Lowest level of a quantum-well structure with 250 meV barriers

In this cross-section the outer rectangles reach to infinity. The inner columns are 4, 6 and 5 nm wide, and the inner rows, from the top, 4 and 3 nm high.

  1    2   [3]   4    5
  6   [7]  [8]  [9] [10]
 11  [12]  13  [14]  15
 16   17   18  [19]  20

Brackets mark the well material, with V = 0 and effective mass m = 0.067. Elsewhere V = 250 meV and m = 0.092. Bound the lowest level E of −∇·c∇ + V in the plane, where c = (38.1/m) meV·nm², and its binding energy below the continuum of the quantum wells. Where is the coarse lower bound's slack?

Bounds, including those on the binding energy, are rounded outwards (lower ones down, upper ones up). Gaps and binding energies come from the printed bounds.

In meV and nm, c = 568.7 in the well and 414.1 outside. Motion along any one column or row costs at least that line's one-dimensional lowest level ε.

line | well widths | ε ≥
column 1, 6, 11, 16 | no well | 250
column 2, 7, 12, 17 | 7 nm | 50.1
column 3, 8, 13, 18 | unbounded | 0
column 4, 9, 14, 19 | unbounded | 0
column 5, 10, 15, 20 | 4 nm | 96.2
row 1, 2, 3, 4, 5 | 6 nm | 61
row 6, 7, 8, 9, 10 | unbounded | 0
row 11, 12, 13, 14, 15 | 4 nm and 5 nm | 75.7
row 16, 17, 18, 19, 20 | 5 nm | 75.8

The outermost lines put the continuum's edge between 61.067 and 61.068. With ε as the potential along the other axis, and the smaller c throughout, the adiabatic bound is E ≥ 16.0 by columns and 43.0 by rows. Hard walls around a 6 nm strip give E ≤ 568.7×π²/36 ≤ 156.0, too high to show binding.

Hersch's method gives each shared border its own number p, and adds p∫ψ² over that border to the energy on one side and −p∫ψ² on the other, which changes nothing in total. Each rectangle then separates into intervals with these Robin coefficients at their ends (c∂ψ/∂n + pψ = 0), and E is at least the lowest rectangle's level. The table gives each interval's two coefficients and its ground state, with rounded constants and coordinates measured within the rectangle, and adds up the exact levels, each rounded down.

rectangle | x ends: ground state | y ends: ground state | level ≥
1 | (open, −220): exp(0.531x) | (−170, open): exp(−0.410y) | 250 − 116.9 − 69.8 = 63.3
2 | (220, −270): cosh(0.653x + 1.1) | (−70, open): exp(−0.169y) | 250 − 176.5 − 11.9 = 61.6
3 | (270, 250): cos(0.320x − 0.98) | (−30, open): exp(−0.0528y) | 58.2 − 1.6 = 56.6
4 | (−250, 30): cosh(0.606(5−x) + 0.12) | (−130, open): exp(−0.314y) | 250 − 152.1 − 40.9 = 57.0
5 | (−30, open): exp(−0.0724x) | (−280, open): exp(−0.676y) | 250 − 2.2 − 189.4 = 58.4
6 | (open, −310): exp(0.749x) | (60, 170): cos(0.328y − 0.42) | 250 − 232.1 + 44.5 = 62.4
7 | (310, −70): sin(0.156x + 0.28) | (140, 70): cos(0.282y − 0.72) | 13.8 + 45.2 = 59.0
8 | (70, 10): cos(0.141x − 0.72) | (230, 30): cos(0.285y − 0.96) | 11.2 + 46.1 = 57.3
9 | (−10, 130): cos(0.167x + 0.10) | (60, 130): cos(0.269y − 0.37) | 15.8 + 41.2 = 57.0
10 | (−130, open): exp(−0.229x) | (170, 280): cos(0.389y − 0.65) | −29.8 + 86.1 = 56.3
11 | (open, −290): exp(0.700x) | (200, −60): sin(0.178y + 0.35) | 250 − 203.1 + 13.1 = 60.0
12 | (290, 100): cos(0.355x − 0.96) | (330, −140): sinh(0.154y + 0.27) | 71.8 − 13.5 = 58.3
13 | (−100, −140): cosh(0.375x − 0.77) | (90, −230): cosh(0.572y + 0.40) | 250 − 58.2 − 135.4 = 56.4
14 | (140, 210): cos(0.309x − 0.67) | (100, −60): sin(0.0676y + 0.37) | 54.3 + 2.5 = 56.8
15 | (−210, open): exp(−0.507x) | (60, −170): cosh(0.441y + 0.34) | 250 − 106.5 − 80.6 = 62.9
16 | (open, −190): exp(0.459x) | (open, −200): exp(0.483y) | 250 − 87.2 − 96.6 = 66.2
17 | (190, 190): cos(0.417x − 0.83) | (open, −330): exp(0.797y) | 250 + 71.9 − 263.0 = 58.9
18 | (−190, −260): cosh(0.632x − 0.92) | (open, −90): exp(0.217y) | 250 − 165.4 − 19.6 = 65.0
19 | (260, 270): cos(0.363x − 0.90) | (open, −100): exp(0.176y) | 75.0 − 17.6 = 57.4
20 | (−270, open): exp(−0.652x) | (open, −60): exp(0.145y) | 250 − 176.1 − 8.7 = 65.2

Hence E ≥ 56.3, set by rectangle 10. Subdividing tightens this. Each row below uses the optimal p on its grid for the lower bound, and Rayleigh–Ritz with piecewise biquadratic functions for the upper one. Those end in exponential tails.

parts per inner side | per open side | numbers p | lower | upper | gap/binding | time
1 | 1 | 31 | 57.20 | 64.58 | 682% | 9 ms
2 | 2 | 142 | 59.34 | 60.35 | 93% | 30 ms
4 | 4 | 604 | 59.81 | 60.00 | 18% | 70 ms
8 | 8 | 2488 | 59.939 | 59.986 | 4.3% | 0.4 s
16 | 17 | 10676 | 59.973 | 59.985 | 1.1% | 3.3 s

It binds by 1.082 to 1.095 meV (the table divides by the first), where the adiabatic bound allows 18.1 and the certificate 4.8.

With undivided rectangles, the best p makes all 20 levels equal, and their Lagrange multipliers act as probabilities. On the best trial state the 20 inequalities have a total slack of 59.985 − 57.20 ≈ 2.8. The shares, uncertified, are:

rectangle | multiplier | trial probability | slack
3 | 48.7% | 57.9% | 7.9%
8 | 16.0% | 14.6% | 11.1%
9 | 11.2% | 7.4% | 10.6%
4 | 3.1% | 3.8% | 40.9%
14 | 5.6% | 3.6% | 2.2%
2 | 2.5% | 3.3% | 11.0%
7 | 3.5% | 2.7% | 4.5%
19 | 3.1% | 2.2% | 0.2%
13 | 1.6% | 1.4% | 5.9%
10 | 2.4% | 1.4% | 0.7%
12 | 0.8% | 0.6% | 1.0%
15 | 0.5% | 0.4% | 1.8%
18 | 0.3% | 0.2% | 0.8%
5 | 0.2% | 0.1% | 0.9%
the other six together | 0.5% | 0.4% | 0.5%